Choosing moments to bound the energy of a C₁₂H₁₂ non-Kekulé diradical with one hexagon in the Pariser–Parr–Pople model

The molecule is C₁₂H₁₂, with the SMILES [CH2]C(=C)C=C1C=CC(=C)C([CH2])=C1. Its 12 carbons, numbered in that order, have one π orbital each, and the 12 bonds are 1–2–3, 4–5–6–7–8–9, 10–11, 2–4, 5–12, 8–10 and 10–12. The Hamiltonian is H = −t Σ hᵢⱼ + U Σ nᵢ↑nᵢ↓ + Σ Vᵢⱼ(nᵢ − 1)(nⱼ − 1), where hᵢⱼ = Σσ (c†ᵢσ cⱼσ + h.c.) hops along a bond. Here t = 2.4 eV and U = 11.26 eV. The geometry is idealized as flat, with bonds of 1.4 Å, regular rings, radial bonds from the rings and 120° angles in the chains; 1–2–4–5 and 2–4–5–12 are trans. The last sum has each pair of atoms once. At r Å apart, Vᵢⱼ is Ohno's form U/√(1 + (Ur/14.4)²) rounded to 0.01 eV, which at the shortest distances gives 7.59 eV at 1.40 Å, 5.25 eV at 2.425 Å and 4.68 eV at 2.80 Å.

E₀ is the lowest energy of this finite lattice model with 12 π electrons. Which of 11 families of constraints raise a lower bound on it most cheaply?

Bounds are rounded outwards (lower ones down, upper ones up). Unless stated otherwise, gaps and percentages come from the printed numbers.

The Hückel levels are ±5.470, ±4.441, ±3.208, ±2.883, ±0.938 and 0 (twice) eV, so 12 free electrons leave an open shell, with two in the two orbitals at 0 eV, at a total of −33.88 eV. With the interaction, the best determinant found, with Sᶻ = 1, gives E₀ ≤ −22.906 eV, and a Lanczos vector of spin 1 over 853,776 determinants gives E₀ ≤ −24.175 eV. Their difference, 1.269 eV, serves as the correlation energy.

A ground state makes the matrix ⟨A†B⟩ positive semidefinite for A, B in any list of operators, and has ⟨A†(Σnᵢ − 12)⟩ = 0, so the least ⟨H⟩ under these conditions is a lower bound. The first list has 1, cᵢσ, nᵢ, nᵢ↑nᵢ↓, cᵢ↑cᵢ↓, the spins Sᵢ and their adjoints. Averaging over spin rotations and particle–hole conjugation leaves 311 unknown moments, and the bound is −33.879 eV, which up to rounding is no better than dropping the interaction. No state has the optimal moments found. They make atom 8 empty, single and double with probabilities p₀ = 0.000, p₁ = 1.000 and p₂ = 0.000, for which Cauchy–Schwarz limits √(⟨h₇₈⟩² + ⟨h₈₉⟩² + ⟨h₈,₁₀⟩²) to √(8p₁)(√p₀ + √p₂) = 0.00, yet they have √(0.914² + 1.595² + 0.753²) = 1.99.

At atom 2 the equations of motion are
  [c₂↑, H] = −2.4c₁↑ − 2.4c₃↑ − 2.4c₄↑ + 11.26n₂↓c₂↑ + φc₂↑,
  [n₂↓c₂↑, H] = 11.26n₂↓c₂↑ + φn₂↓c₂↑ − 2.4(n₂↓c₁↑ − S⁻₂c₁↓ + c†₁↓c₂↑c₂↓) − 2.4(n₂↓c₃↑ − S⁻₂c₃↓ + c†₃↓c₂↑c₂↓) − 2.4(n₂↓c₄↑ − S⁻₂c₄↓ + c†₄↓c₂↑c₂↓),
where φ = 7.59(n₁ − 1) + 7.59(n₃ − 1) + 7.59(n₄ − 1) + 5.25(n₅ − 1) + … is the potential of the other atoms.
They suggest some of these 11 candidates, each taken together with adjoints, spin-rotated images and i ↔ j:
- Hubbard operators: nᵢ↓cᵢ↑ on the 12 atoms
- bond hops: c†ᵢσ cⱼσ′ on the 12 bonds
- bond pairs: cᵢσ cⱼσ′ on the 12 bonds
- spin-dressed electrons: Sᶻᵢcⱼ↑ + S⁻ᵢcⱼ↓ on the 12 bonds
- charge-dressed electrons: nᵢcⱼ↑ on the 12 bonds
- pair-dressed holes: c†ⱼ↓cᵢ↑cᵢ↓ on the 12 bonds
- electron triples: cᵢ↑cᵢ↓cⱼ↑ on the 12 bonds
- assisted hops: Σσ (nᵢ,−σ − ½)c†ᵢσ cⱼσ on the 12 bonds
- distant spin dressings: Sᶻᵢcₖ↑ + S⁻ᵢcₖ↓ on the 16 pairs i, k two bonds apart
- two-site density matrices: ρ ⪰ 0 on the 12 bonds
- three-site density matrices: ρ ⪰ 0 on the 16 connected triples

Each round tries every candidate left. The table gives the share of the remaining gap that it closes, and in brackets the moments that it adds. Of those that close at least 2% and a third of the round's largest share, the best per added moment is kept. A row ends when its family is kept. We stop after six rounds. Figures for sets whose bounds aren't printed use unrounded values.

candidate | round 1 | round 2 | round 3 | round 4 | round 5 | round 6
Hubbard operators | 51% (97)
bond hops | 75% (368) | 55% (368)
bond pairs | 28% (132) | 0% (132) | 10% (100)
spin-dressed electrons | 0% (248) | 18% (356) | 26% (340) | 39% (340)
charge-dressed electrons | 38% (248) | 41% (356) | 18% (340) | 14% (340) | 24% (540) | 20% (476)
pair-dressed holes | 27% (220) | 2% (340) | 7% (308) | 8% (308) | 13% (540) | 9% (476)
electron triples | 0% (160) | 5% (148) | 3% (132) | 3% (132) | 1% (132) | <0.1% (100)
assisted hops | 26% (748) | 1% (736) | 5% (704) | 7% (704) | 8% (704) | 9% (576)
distant spin dressings | 0% (377) | 18% (529) | 20% (529) | 18% (529) | 11% (817) | 6% (817)
two-site density matrices | 23% (12) | 5% (0) | 3% (0) | 0.2% (0) | 2% (0) | 0% (0)
three-site density matrices | 47% (588) | 26% (544) | 23% (464) | 16% (464) | 24% (400)

round | added | moments | largest block | seconds for the kept set | E₀ ≥ | gap/correlation energy
1 | Hubbard operators | 408 | 24 | 0.2 | −28.933 | 375%
2 | bond hops | 776 | 25 | 0.8 | −26.314 | 169%
3 | bond pairs | 876 | 25 | 1.1 | −26.096 | 151%
4 | spin-dressed electrons | 1216 | 48 | 1.8 | −25.353 | 93%
5 | three-site density matrices | 1616 | 48 | 5.2 | −25.073 | 71%
6 | charge-dressed electrons | 2092 | 72 | 9.4 | −24.897 | 57%

The distant spin dressings work together with the Hubbard operators: they raise the bound by under 0.001 eV in round 1, but by 0.871 eV in round 2. Once the bond hops are in, the gain from charge-dressed electrons falls from 1.959 eV to 0.389 eV. Leaving one family out of the final set multiplies its gap by 1.17 (Hubbard operators), 2.4 (bond hops), 1.01 (bond pairs), 1.98 (spin-dressed electrons), 1.24 (three-site density matrices) and 1.24 (charge-dressed electrons).

Here are some uncertified moments of the optima found, beside the trial state's. Some spin correlations are left out.

moment | round 1 | round 2 | round 6 | trial state
⟨n₁↑n₁↓⟩ | 0.063 | 0.091 | 0.097 | 0.099
⟨n₂↑n₂↓⟩ | 0.210 | 0.206 | 0.202 | 0.204
⟨n₃↑n₃↓⟩ | 0.078 | 0.092 | 0.102 | 0.102
⟨n₄↑n₄↓⟩ | 0.136 | 0.135 | 0.150 | 0.147
⟨n₅↑n₅↓⟩ | 0.222 | 0.206 | 0.206 | 0.205
⟨h₁₂⟩ | 1.141 | 1.195 | 1.139 | 1.154
⟨h₂₃⟩ | 1.200 | 1.190 | 1.148 | 1.169
⟨h₂₄⟩ | 1.018 | 0.971 | 0.947 | 0.894
⟨h₄₅⟩ | 1.097 | 1.139 | 1.112 | 1.080
⟨h₅₆⟩ | 1.010 | 0.979 | 0.916 | 0.847
⟨S₁·S₂⟩ | – | – | −0.227 | −0.232
⟨S₂·S₃⟩ | – | – | −0.227 | −0.235
⟨S₂·S₄⟩ | – | – | −0.159 | −0.139
⟨S₄·S₅⟩ | – | – | −0.207 | −0.195

The mean occupations per one-electron orbital, each rounded on its own, are:

level | round 1 | round 2 | round 6 | trial state
−5.470 | 1.998 | 1.992 | 1.977 | 1.976
−4.441 | 1.992 | 1.988 | 1.962 | 1.956
−3.208 | 1.990 | 1.979 | 1.937 | 1.927
−2.883 | 1.973 | 1.973 | 1.949 | 1.936
−0.938 | 1.694 | 1.762 | 1.771 | 1.741
0.000 | 1.000 | 1.000 | 1.000 | 1.000
0.938 | 0.306 | 0.238 | 0.229 | 0.259
2.883 | 0.027 | 0.027 | 0.051 | 0.064
3.208 | 0.010 | 0.021 | 0.063 | 0.073
4.441 | 0.008 | 0.012 | 0.038 | 0.044
5.470 | 0.002 | 0.008 | 0.023 | 0.024

With the multipliers checked in interval arithmetic, the families kept give −24.897 ≤ E₀ ≤ −24.175 eV. For the plain Hubbard model on the same graph, in units of t, here is the bracket with the first list and Hubbard operators, and the share of it that one more family closes.

model | Hubbard, U = 1t | Hubbard, U = 2t | Hubbard, U = 4t
E₀ ≤ | −11.577 | −9.501 | −6.570
E₀ ≥ | −11.921 | −10.226 | −7.796
bond hops | 1% | 3% | 5%
bond pairs | 0% | 0% | 0%
spin-dressed electrons | 61% | 60% | 56%
charge-dressed electrons | 13% | 16% | 19%
pair-dressed holes | 9% | 8% | 7%
electron triples | 0% | 0% | 0%
assisted hops | 0% | 0% | 0%
distant spin dressings | 55% | 45% | 33%
two-site density matrices | 0% | 0% | 0%
three-site density matrices | 19% | 19% | 24%